One electron on the bare nuclei of C₅H₁₀ (SMILES C=CC(C)C)

The 15 nuclei of C₅H₁₀ are fixed by this idealized Z-matrix, in bohr and degrees:
C1
C2 C1 2.55
C3 C2 2.85 C1 124
C4 C3 2.9 C2 110 C1 −120
C5 C3 2.9 C2 110 C1 120
H6 C1 2.05 C2 121 C3 180
H7 C1 2.05 C2 122 C3 0
H8 C2 2.05 C1 119 H6 0
H9 C3 2.05 C2 110 C1 0
H10 C4 2.05 C3 111 C2 180
H11 C4 2.05 C3 111 C2 60
H12 C4 2.05 C3 112 C2 −60
H13 C5 2.05 C3 111 C2 180
H14 C5 2.05 C3 112 C2 60
H15 C5 2.05 C3 111 C2 −60
One nonrelativistic electron in ℝ³ has H = −½Δ − Σ Zᵢ/rᵢ in atomic units. We enclose the deepest levels of this ion, C₅H₁₀³⁹⁺.

Bounds are rounded outwards (lower ones down, upper ones up). Percentages come from the printed numbers.

Near a nucleus Z, the other 14 attract by Φ + U₁ + U₂ + …, where the multipole Uₗ has the angular mean square (Mₗrˡ)²/(2l+1), so M₁ is the field. Its 1s level should be near e = −Z²/2 − Φ. Distances are shown rounded, but all sums use them unrounded.
C1: Φ = 6/2.55 + 6/4.77 + 2×6/6.74 + 2×1/2.05 + 1/3.97 + 1/4.98 + 2×1/8.45 + 2×1/6.66 + 2×1/7.54 ≈ 7.622, so e ≈ −25.622. The fields, 0.92 from C2, 0.26 from C3, 0.24 from H6, 0.24 from H7 and 10 more, combine to M₁ = 1.33; M₂ = 0.454 and M₃ = 0.212.
C2: Φ = 6/2.55 + 6/2.85 + 2×6/4.71 + 1/4.01 + 1/4.03 + 1/2.05 + 1/4.04 + 2×1/6.51 + 2×1/5.19 + 2×1/5.22 ≈ 9.314, so e ≈ −27.314. The fields, 0.92 from C1, 0.74 from C3, 0.27 from C4, 0.27 from C5 and 10 more, combine to M₁ = 0.818; M₂ = 0.502 and M₃ = 0.240.
C3: Φ = 6/4.77 + 6/2.85 + 2×6/2.9 + 1/6.63 + 1/5.27 + 1/4.20 + 1/2.05 + 4×1/4.11 + 2×1/4.13 ≈ 10.026, so e ≈ −28.026. The fields, 0.74 from C2, 0.71 from C4, 0.71 from C5, 0.26 from C1 and 10 more, combine to M₁ = 0.611; M₂ = 0.190 and M₃ = 0.250.
C4 and C5: Φ = 6/6.74 + 6/4.71 + 6/2.9 + 6/4.72 + 1/8.39 + 1/7.34 + 1/5.34 + 1/4.06 + 3×1/2.05 + 1/5.17 + 1/5.22 + 1/6.53 ≈ 8.195, so e ≈ −26.195. The fields at C4, 0.71 from C3, 0.27 from C2, 0.27 from C5, 0.24 from H10 and 10 more, combine to M₁ = 1.18; M₂ = 0.229 and M₃ = 0.192.

Cutting space into disjoint balls and their exterior, with Neumann conditions, lowers every level. For a nucleus alone in a ball of radius d, the slopes of hydrogen's regular s and p solutions at Zd give floors, in units of Z²: C (d = 0.9) has its first two levels above −0.504×36 and −0.183×36; H (d = 0.6) has no level under −2.557. In C3's ball the others attract by at most Σ Z/(distance − 0.9) ≈ 6/3.87 + 6/1.95 + 2×6/2 + 1/5.73 + 1/4.37 + 1/3.30 + 1/1.15 + 4×1/3.21 + 2×1/3.23, which rounds up to 14.1. The exterior's potential is harmonic, so it is lowest on some ball's surface. For each ball, here are that attraction, the floors under its first two levels, and the floor under the potential on its surface.
ball | others | first | second | surface
C1 | 10.5 | −28.7 | −17.1 | −17.2
C2 | 13.0 | −31.2 | −19.6 | −19.7
C3 | 14.1 | −32.3 | −20.7 | −20.8
C4, C5 | 11.3 | −29.5 | −17.9 | −18.0
H9 (the worst H) | 12.7 | −15.3 | – | −14.4
So at most 5 levels lie under ρ = −20.8, set by C3's surface, and the ground energy is at least −32.3, against −800 for the united atom.

With that count, Temple's lower bound lies about σ²/(−20.8 − e) under the energy of a trial function with variance σ². A plain 1s has σ² ≈ M₁²/Z² + 9M₂²/2Z⁴ + 45M₃²/Z⁶. The factor 1 + Σ Uₗ(1/(lZ²) + r/((l+1)Z)), over l ≤ L, cancels those multipoles and gains about 9M₁²/4Z⁴ + 15M₂²/2Z⁶ + 525M₃²/8Z⁸.
C1: σ² ≈ 1.33²/36 + 0.454²/288 + 0.212²/1037 ≈ 0.050, and with every remainder bounded it is at most 0.050, costing 0.050/4.82 = 0.010. Polarizing gains 0.0031 + 3.3×10⁻⁵ + 1.8×10⁻⁶, and leaves σ² ≤ 0.0012, 0.00017, 0.00011 for L = 1, 2, 3.
C2: σ² ≈ 0.818²/36 + 0.502²/288 + 0.240²/1037 ≈ 0.020, and with every remainder bounded it is at most 0.020, costing 0.020/6.51 = 0.0031. Polarizing gains 0.0012 + 4.1×10⁻⁵ + 2.3×10⁻⁶, and leaves σ² ≤ 0.0011, 9.2×10⁻⁵, 2.1×10⁻⁵ for L = 1, 2, 3.
C3: σ² ≈ 0.611²/36 + 0.190²/288 + 0.250²/1037 ≈ 0.011, and with every remainder bounded it is at most 0.011, costing 0.011/7.23 = 0.0015. Polarizing gains 0.00065 + 5.8×10⁻⁶ + 2.4×10⁻⁶, and leaves σ² ≤ 0.00020, 8.0×10⁻⁵, 8.9×10⁻⁶ for L = 1, 2, 3.
C4 and C5: σ² ≈ 1.18²/36 + 0.229²/288 + 0.192²/1037 ≈ 0.039, and with every remainder bounded it is at most 0.040, costing 0.040/5.40 = 0.0074. Polarizing gains 0.0024 + 8.4×10⁻⁶ + 1.4×10⁻⁶, and leaves σ² ≤ 0.00044, 0.00012, 6.8×10⁻⁵ for L = 1, 2, 3.

Lehmann's method treats the 5 functions together: if (H−λ)(H−ρ) is negative on the span of m of them, m levels lie between λ and ρ. Terms between sites are bounded by Cauchy–Schwarz. This and Ritz's upper bounds take 0.7 s of interval arithmetic. The table has each level's enclosure without polarization, its widths before rounding as L grows, and the best enclosure.
level | near | L=0 | widths at L=1, 2, 3 | best | width/Φ
1 | C3 | [−28.0270, −28.0255] | 3×10⁻⁵, 1×10⁻⁵, 2×10⁻⁶ | [−28.026174, −28.026172] | 2×10⁻⁵%
2 | C2 | [−27.3174, −27.3143] | 0.0002, 1×10⁻⁵, 4×10⁻⁶ | [−27.315547, −27.315542] | 5×10⁻⁵%
3 | C4/C5 | [−26.2020, −26.1946] | 8×10⁻⁵, 2×10⁻⁵, 1×10⁻⁵ | [−26.19715, −26.19712] | 0.0004%
4 | C4/C5 | [−26.2020, −26.1946] | 8×10⁻⁵, 2×10⁻⁵, 1×10⁻⁵ | [−26.19715, −26.19712] | 0.0004%
5 | C1 | [−25.633, −25.621] | 0.0002, 3×10⁻⁵, 2×10⁻⁵ | [−25.62474, −25.62471] | 0.0004%

C4 and C5, 4.72 apart, have an element of H − e of at most 3×10⁻⁶ between their functions. Levels 3 and 4 aren't resolved, and differ by at most 3.0×10⁻⁵. The C levels spread over at least 2.40, from C3 up to C1. To more digits C1's e is in [−25.6216083, −25.6216082], so level 5 lies between 0.00310 and 0.00314 below it. The balls' −32.3 was 15% too low.